Lower bounds from smaller clusters, for charges (+3, −2, −4, +3) of masses (10, 5, 2, 1)

Four point charges move in continuous three-dimensional space, with H = Σ pᵢ²/2mᵢ + Σᵢ<ⱼ qᵢqⱼ/rᵢⱼ and ħ = 1. Particles 1 to 4 have charges +3, −2, −4, +3 and masses 10, 5, 2, 1. E is the bottom of the spectrum, at zero total momentum. Labels such as 12 name groups of particles. Bound E by splitting H.

Bounds are rounded outwards (lower ones down, upper ones up). Gaps, and percentages of them, come from the printed numbers.

If H is split into pieces, E is at least the sum of their ground energies. An attraction −g/r with kinetic energy νk²/2, where the momentum k is conjugate to the separation, has the ground energy −g²/(2ν). An isolated pair has ν = 1/mᵢ + 1/mⱼ:
attracting pairs | g | ν | energy alone
12 | 6 | 0.3 | −60
13 | 12 | 0.6 | −120
24 | 6 | 1.2 | −15
34 | 12 | 1.5 | −48

Drop the repulsions (14, 23) and divide each particle's kinetic energy equally among its attractions. Rounded down, the pairs get ν₁₂ = 0.15; ν₁₃ = 0.3; ν₂₄ = 0.6; ν₃₄ = 0.75, so E ≥ −½[36/0.15 + 144/0.3 + 36/0.6 + 144/0.75] = −486.00. Better, particle 1 gives 0.67 to 12 and 0.33 to 13; 2 gives all to 12; 3 gives all to 13; 4 gives 0.33 to 24 and 0.67 to 34. Then ν₁₂ = 0.267; ν₁₃ = 0.533; ν₂₄ = 0.33; ν₃₄ = 0.67, and E ≥ −½[36/0.267 + 144/0.533 + 36/0.33 + 144/0.67] ≥ −364.51.

At zero total momentum p₁ can be eliminated, and any combination Σcₙpₙ with cⱼ − cᵢ = 1 (and c₁ = 0) is conjugate to the separation of i and j. A semidefinite program picks
k₁₂ = p₂ + 0.15p₃ + 0.36p₄, ν₁₂ = 0.266
k₁₃ = 0.14p₂ + p₃ + 0.38p₄, ν₁₃ = 0.551
k₂₄ = −0.18p₂ + 0.07p₃ + 0.82p₄, ν₂₄ = 0.497
k₃₄ = 0.06p₂ − 0.19p₃ + 0.81p₄, ν₃₄ = 0.992
To three decimals, Σνk² is 0.296p₂² + 0.595p₃² + 1.099p₄² + 0.199p₂·p₃ + 0.2p₂·p₄ + 0.199p₃·p₄, and twice the kinetic energy is 0.3p₂² + 0.6p₃² + 1.1p₄² + 0.2p₂·p₃ + 0.2p₂·p₄ + 0.2p₃·p₄. Unrounded, the latter minus the former is positive semidefinite. So E ≥ −½[36/0.266 + 144/0.551 + 36/0.497 + 144/0.992] ≥ −307.14.

A triple can also keep part of a repulsion. Each takes a positive part of the kinetic form, which fixes its three ν (rounded here, with their shares of the isolated values; the rest of each is spent in triples that lack that pair). Its energy is at least inf (hφ)/φ for its Hamiltonian h and any φ > 0 (Barta). Here log φ is a polynomial of 255 terms in compactified distances, and Bernstein expansions verify the infimum. With optimized shares:
123: potential −5.82/r₁₂ − 6/r₁₃ + 6.24/r₂₃, with ν₁₂ = 0.2717 (91%), ν₁₃ = 0.2805 (47%), ν₂₃ = 0.2955 (42%). Its pair 13 alone would have −64.17, and the triple is above −64.926.
124: potential −0.18/r₁₂ − 0.42/r₂₄ + 0.27/r₁₄, with ν₁₂ = 0.01425 (4.8%), ν₂₄ = 0.05139 (4.3%), ν₁₄ = 0.01242 (1.1%). Its pair 24 alone would have −1.716, and the triple is above −1.759.
134: potential −6/r₁₃ − 9.12/r₃₄ + 8.73/r₁₄, with ν₁₃ = 0.3183 (53%), ν₃₄ = 0.7115 (47%), ν₁₄ = 0.1725 (16%). Its pair 34 alone would have −58.45, and the triple is above −58.894.
234: potential −5.58/r₂₄ − 2.88/r₃₄ + 1.76/r₂₃, with ν₂₄ = 0.9327 (78%), ν₃₄ = 0.7131 (48%), ν₂₃ = 0.0175 (2.5%). Its pair 24 alone would have −16.69, and the triple is above −21.928.
So E ≥ −64.926 − 1.759 − 58.894 − 21.928 ≥ −147.51.

From above, 200 correlated Gaussians give E ≤ −137.55, in ball arithmetic. Relative to that energy:
pieces | E ≥ | gap | seconds
pairs, equal shares | −486.00 | 253% | –
pairs, tuned shares | −364.51 | 165% | –
pairs, mixed momenta | −307.14 | 123% | 0.02
triples | −147.51 | 7.2% | 130
Thus −147.51 ≤ E ≤ −137.55, from the row for triples. Triples close 94% of the gap that pairs leave.

The rest is uncertified. The triples' own trial energies add up to −146.09, so up to about 14% of their gap comes from bounding them, and the rest from the splitting. With the repulsions dropped, the best triples would give about −299. In the Gaussian state the repulsion is 34.4 (14) and 32.2 (23), or 39% of the pairs' gap of 169.59. Each triple's mean in that state exceeds its bound. The last column is the loss, relative to |E|, of the best splitting without that triple and its copies.
triple | mean | excess, over all copies | loss without it
123 | −61.804 | 3.122 | 34%
124 | −1.204 | 0.555 | under 0.5%
134 | −55.469 | 3.425 | 34%
234 | −19.077 | 2.851 | 7.6%

The relaxations' optimal ⟨1/r⟩, beside the Gaussian state's:
pairs | coupling | pairs' optimum | triples' optimum | Gaussians
12 | −6 | 22.6 | 10 | 4.97
13 | −12 | 21.8 | 17 | 19.3
14 | +9 | dropped | 4.1 | 3.82
23 | +8 | dropped | 5.0 | 4.02
24 | −6 | 12.1 | 6.4 | 5.23
34 | −12 | 12.1 | 5.8 | 4.07